Testing the harmonic approximation for a sextic potential on the line

(a) A particle on the line has H = −d²/dx² + V with V = 2x⁶ + x⁴/2 + x² (ħ²/2m = 1). E₀ is its lowest energy. Let C be the estimate of E₀ from the harmonic approximation at the minimum of V. Prove or refute the claim E₀ ≥ C.
(b) As in (a), with V = 2x⁶ + x⁴ + x².
(c) As in (a), with V = 2x⁶ + 9x⁴ + x².

Bounds are rounded outwards (lower ones down, upper ones up). Gaps and percentages come from the rounded numbers as printed.

(a) The ground state has no node, so work among even states. By symmetry all formulas are written for x > 0.

V is least at x = 0, where V ≈ x², a 1-dimensional oscillator. So C = 1.

For real W(x), integrating ‖ψ′ + Wψ‖² by parts gives H = A†A + U, with A = d/dx + W and U = V + W′ − W² (W(0) = 0 leaves no boundary term). As A†A ≥ 0, E₀ ≥ inf U, and a number lies under U if the difference can be written with no negative term. With W = ax, U = 2x⁶ + x⁴/2 + (1 − a²)x² + a, and inf U is largest near a = 1.44. For W = 3x/2,
  W′ = 3/2 and W² = 9x²/4
  U = 2x⁶ + x⁴/2 − 5x²/4 + 3/2
  U − 7/6 = 2x⁶ + x⁴/2 − 5x²/4 + 1/3 = 2x²(x² − 1/2)² + (5/2)(x² − 7/20)² + 13/480 ≥ 0
so E₀ ≥ 7/6 > 1.166. That exceeds C, so the claim is true here.

Upper bound. The mean energy of any trial state is at least E₀. The state ψ = e^(−ax²/2) has ⟨xⁿ⁺²⟩/⟨xⁿ⟩ = (n + 1)/(2a), and kinetic energy a/2. So ⟨H⟩ = a/2 + 15/(4a³) + 3/(8a²) + 1/(2a), which has a minimum near a = 2.37, and a = 5/2 gives E₀ ≤ 5/4 + 6/25 + 3/50 + 1/5 = 7/4 = 1.75.

A more flexible state does better. Take ψ = (1 + x²)φ with φ = e^(−7x²/4), so that ψ′/φ = −7x³/2 − 3x/2. Averaging over the normalized φ², ⟨xⁿ⁺²⟩/⟨xⁿ⟩ = (n + 1)/7, so ⟨x²⟩ = 1/7, ⟨x⁴⟩ = 3/49, ⟨x⁶⟩ = 15/343, ⟨x⁸⟩ = 15/343 and ⟨x¹⁰⟩ = 135/2401. Then
  norm = ⟨x⁴ + 2x² + 1⟩ = 3/49 + 2/7 + 1 = 66/49
  kinetic = ⟨49x⁶/4 + 21x⁴/2 + 9x²/4⟩ = 15/28 + 9/14 + 9/28 = 3/2
  potential = ⟨2x¹⁰ + 9x⁸/2 + 4x⁶ + 5x⁴/2 + x²⟩ = 270/2401 + 135/686 + 60/343 + 15/98 + 1/7 = 1873/2401
and E₀ ≤ (3/2 + 1873/2401)/(66/49) = 10949/6468 < 1.693.

So 1.166 ≤ E₀ ≤ 1.693, a gap of 31% of the zero-point energy. Numerically (uncertified) E₀ ≈ 1.6822. On the same scale the lower bound misses it by 31%, and the upper bounds 1.750 and 1.693 by 4.0% and 0.64%. C = 1 lies below the numerical E₀ by 41% of that scale.

(b) V is least at x = 0, where V ≈ x², a 1-dimensional oscillator. So C = 1.

With W = ax, U = 2x⁶ + x⁴ + (1 − a²)x² + a, and inf U is largest near a = 1.52. For W = 3x/2,
  W′ = 3/2 and W² = 9x²/4
  U = 2x⁶ + x⁴ − 5x²/4 + 3/2
  U − 5/4 = 2x⁶ + x⁴ − 5x²/4 + 1/4 = (x² − 1/3)²(2x² + 9/4) + x⁴/12 + x²/36 ≥ 0
so E₀ ≥ 5/4 = 1.25. That exceeds C, so the claim is true here.

Upper bound. The state ψ = e^(−ax²/2) has ⟨xⁿ⁺²⟩/⟨xⁿ⟩ = (n + 1)/(2a), and kinetic energy a/2. So ⟨H⟩ = a/2 + 15/(4a³) + 3/(4a²) + 1/(2a), which has a minimum near a = 2.45, and a = 5/2 gives E₀ ≤ 5/4 + 6/25 + 3/25 + 1/5 = 181/100 = 1.81.

A more flexible state does better. Take ψ = (1 + 5x²/4)φ with φ = e^(−15x²/8), so that ψ′/φ = −75x³/16 − 5x/4. Averaging over the normalized φ², ⟨xⁿ⁺²⟩/⟨xⁿ⟩ = 2(n + 1)/15, so ⟨x²⟩ = 2/15, ⟨x⁴⟩ = 4/75, ⟨x⁶⟩ = 8/225, ⟨x⁸⟩ = 112/3375 and ⟨x¹⁰⟩ = 224/5625. Then
  norm = ⟨25x⁴/16 + 5x²/2 + 1⟩ = 1/12 + 1/3 + 1 = 17/12
  kinetic = ⟨5625x⁶/256 + 375x⁴/32 + 25x²/16⟩ = 25/32 + 5/8 + 5/24 = 155/96
  potential = ⟨25x¹⁰/8 + 105x⁸/16 + 97x⁶/16 + 7x⁴/2 + x²⟩ = 28/225 + 49/225 + 97/450 + 14/75 + 2/15 = 79/90
and E₀ ≤ (155/96 + 79/90)/(17/12) = 3589/2040 < 1.76.

So 1.25 ≤ E₀ ≤ 1.76, a gap of 29% of the zero-point energy. Numerically (uncertified) E₀ ≈ 1.749. On the same scale the lower bound misses it by 29%, and the upper bounds 1.81 and 1.76 by 3.5% and 0.63%. C = 1 lies below the numerical E₀ by 43% of that scale.

(c) V is least at x = 0, where V ≈ x², a 1-dimensional oscillator. So C = 1.

With W = ax, U = 2x⁶ + 9x⁴ + (1 − a²)x² + a, and inf U is largest near a = 2.29. For W = 2x,
  W′ = 2 and W² = 4x²
  U = 2x⁶ + 9x⁴ − 3x² + 2
  U − 7/4 = 2x⁶ + 9x⁴ − 3x² + 1/4 = 9(x² − 1/6)² + 2x⁶ ≥ 0
so E₀ ≥ 7/4 = 1.75. That exceeds C, so the claim is true here.

Upper bound. The state ψ = e^(−ax²/2) has ⟨xⁿ⁺²⟩/⟨xⁿ⟩ = (n + 1)/(2a), and kinetic energy a/2. So ⟨H⟩ = a/2 + 15/(4a³) + 27/(4a²) + 1/(2a), which has a minimum near a = 3.33, and a = 7/2 gives E₀ ≤ 7/4 + 30/343 + 27/49 + 1/7 = 3473/1372 < 2.5314.

A more flexible state does better. Take ψ = (1 + 4x²/3)φ with φ = e^(−5x²/2), so that ψ′/φ = −20x³/3 − 7x/3. Averaging over the normalized φ², ⟨xⁿ⁺²⟩/⟨xⁿ⟩ = (n + 1)/10, so ⟨x²⟩ = 1/10, ⟨x⁴⟩ = 3/100, ⟨x⁶⟩ = 3/200, ⟨x⁸⟩ = 21/2000 and ⟨x¹⁰⟩ = 189/20000. Then
  norm = ⟨16x⁴/9 + 8x²/3 + 1⟩ = 4/75 + 4/15 + 1 = 33/25
  kinetic = ⟨400x⁶/9 + 280x⁴/9 + 49x²/9⟩ = 2/3 + 14/15 + 49/90 = 193/90
  potential = ⟨32x¹⁰/9 + 64x⁸/3 + 250x⁶/9 + 35x⁴/3 + x²⟩ = 21/625 + 28/125 + 5/12 + 7/20 + 1/10 = 2108/1875
and E₀ ≤ (193/90 + 2108/1875)/(33/25) = 3343/1350 < 2.4763.

So 1.7500 ≤ E₀ ≤ 2.4763, a gap of 29% of the zero-point energy. Numerically (uncertified) E₀ ≈ 2.47165. On the same scale the lower bound misses it by 29%, and the upper bounds 2.5314 and 2.4763 by 2.4% and 0.19%. C = 1 lies below the numerical E₀ by 60% of that scale.